The kinetic energy of SeCl from energy bounds alone

SeCl has a bond of 2.15 Å, with z pointing from Se to Cl. Ĥ is the Coulomb Hamiltonian of 9 electrons (42 more are frozen) in 8 orbitals: 12σ² 5π⁴ 6π³ of Hartree–Fock (ROHF) in cc-pVTZ, and the 3 virtual combinations with the largest summed exchange integrals with them. Its rounded integrals define a finite-basis problem, not the continuum one. Energies are in mEh, with totals counted from E(ROHF) = −2859.394 Eh. The spin-averaged Fock levels are 12σ −526 (58% on Cl), 5π −511/−500, 6π −362/−218, 13σ 358 (59% on Se) and 2δ 922. Percentages are uncertified weights of orbitals on atoms and, below, of vectors in excitations i → a of the ROHF determinant (only the largest are listed).

ψ is the lowest of 588 ²B₂ states (in C₂v), and A is the kinetic energy, ½Σp² over the 9 active electrons (in Eh). Operators are projected on these states. Enclose ⟨A⟩ in ψ from the concavity of the lowest energy of Ĥ + λA, using a sharp floor under the second level and these trial states, found anew at each λ in fixed orbitals: configuration interaction with at most a given number of unpaired electrons, the seniority. Bounds are rounded outwards. Widths are taken from the printed bounds; other table entries, intermediate steps and diagnostics use unrounded values.

As exceptions, the worked example's bounds on ⟨A⟩, its δ and each λ* come from the printed numbers. The Ritz bound U is rounded up, and Temple's L down.

Shell by shell, ROHF gives 2×2.399 (12σ) + 4×2.133 (5π) + 3×2.258 (6π) ≈ 20.10. A's spectrum lies between A₋ = 19.73 and A₊ = 25.41. With ψ as a trial state, the lowest ²B₂ level of Ĥ + λ(A − 20.1) obeys E₀(λ) ≤ E₀(0) + λ(⟨A⟩ − 20.1). So ⟨A⟩ is enclosed by a Ritz bound U ≥ E₀(0) and Temple's L = E − σ²/(β − E) ≤ E₀(±λ), where E and σ are a trial state's mean energy and spread. β is the second level (at λ = 0, 91% 5π → 6π) rounded down, and is proved by an untimed Cholesky factorization after lifting the lowest state. λ is in mEh per Eh.

Seniority 5 (560 functions) has U = −43.375. At λ = 20, L = −42.7624 − 7.9268²/(181 + 42.7624) ≈ −43.044, so ⟨A⟩ ≥ 20.1 + (−43.044 + 43.375)/20 ≈ 20.116. At λ = −20, L = −44.4609 − 4.4872²/(160 + 44.4609) ≈ −44.560, so ⟨A⟩ ≤ 20.1 + (−43.375 + 44.560)/20 ≈ 20.160.
λ | E | σ | β | L | ⟨A⟩
−100 | −54.608 | 15.4 | 105 | −56.097 | ≤ 20.228
−50 | −47.085 | 6.65 | 141 | −47.320 | ≤ 20.179
−20 | −44.461 | 4.49 | 160 | −44.560 | ≤ 20.160
−10 | −43.856 | 4.87 | 166 | −43.970 | ≤ 20.160
0 | −43.375 | 5.69 | 171 | −43.527 | –
10 | −43.012 | 6.75 | 176 | −43.221 | ≥ 20.115
20 | −42.762 | 7.93 | 181 | −43.044 | ≥ 20.116
50 | −42.638 | 11.7 | 195 | −43.211 | ≥ 20.103
100 | −44.256 | 17.6 | 215 | −45.458 | ≥ 20.079

Summed over excited states, the uncertified curvature −E₀″(0) is χ = 2×0.0657²/215 (91% 5π → 6π) + 2×0.587²/692 (96% 12σ → 13σ) + 2×0.208²/1228 (75% 12σ² → 13σ²) + … ≈ 0.00120. If the uncertainty δ = U − L(0) = 0.152 and χ stayed constant, ±λ would give a width of 2δ/λ + χλ, which is least, 0.038, at λ* = √(0.304/0.00120) ≈ 16. Of the actual 0.044, rounding aside, about 56% comes from curvature, 41% from the errors of L and the rest from the error of U.

For each trial space, trying round λ in a range set by λ*, the excitation gap and A's spread, and with the width in units of 0.0410, the distance from ROHF's 20.1007 to the uncertified true 20.1417:
trial | dimension | ms each | δ | λ* | best λ tried | lower | upper | width
ROHF | 1 | <0.1 | 480 | 890 | 500, −100 | A₋ | A₊ | 140
seniority 1 | 70 | 0.5 | 220 | 610 | 500, −100 | A₋ | 23.5 | 92
seniority 3 | 350 | 8 | 140 | 480 | 500, −100 | 19.8 | 22.1 | 56
seniority 5 | 560 | 27 | 0.15 | 16 | ±20 | 20.116 | 20.160 | 1.1

The ROHF value, 20.1007, is first excluded by seniority 5, and that proves that correlation in this space raises ⟨A⟩ by 0.015 to 0.060 Eh. Of the uncertified shift, 0.0410, changes of occupation (chiefly 12σ −0.017, 5π −0.031, 13σ +0.022 and 2δ +0.025) supply 0.0449. The other −0.0039 is off-diagonal, A_pq times the density matrix, with its largest terms from 5π–6π (2×0.192×(−0.0327) ≈ −0.013), 12σ–13σ (2×0.433×0.0128 ≈ 0.011) and 5π–6π (2×0.184×(−0.00647) ≈ −0.0024).

Varying Se–Cl, with new orbitals but λ kept near its best value above, seniority 5 gives:
Se–Cl | ROHF value | β − U | δ | λ | lower | upper
2.15 Å | 20.101 | 214 | 0.15 | ±20 | 20.116 | 20.160
2.50 Å | 19.501 | 167 | 0.31 | 20, −10 | 19.517 | 19.614
2.90 Å | 19.19 | 127 | 0.94 | ±20 | 19.19 | 19.41
3.40 Å | 19.1 | 91 | 3.3 | 50, −20 | 19.07 | 19.57

So ⟨A⟩ falls at each step up to 2.90 Å.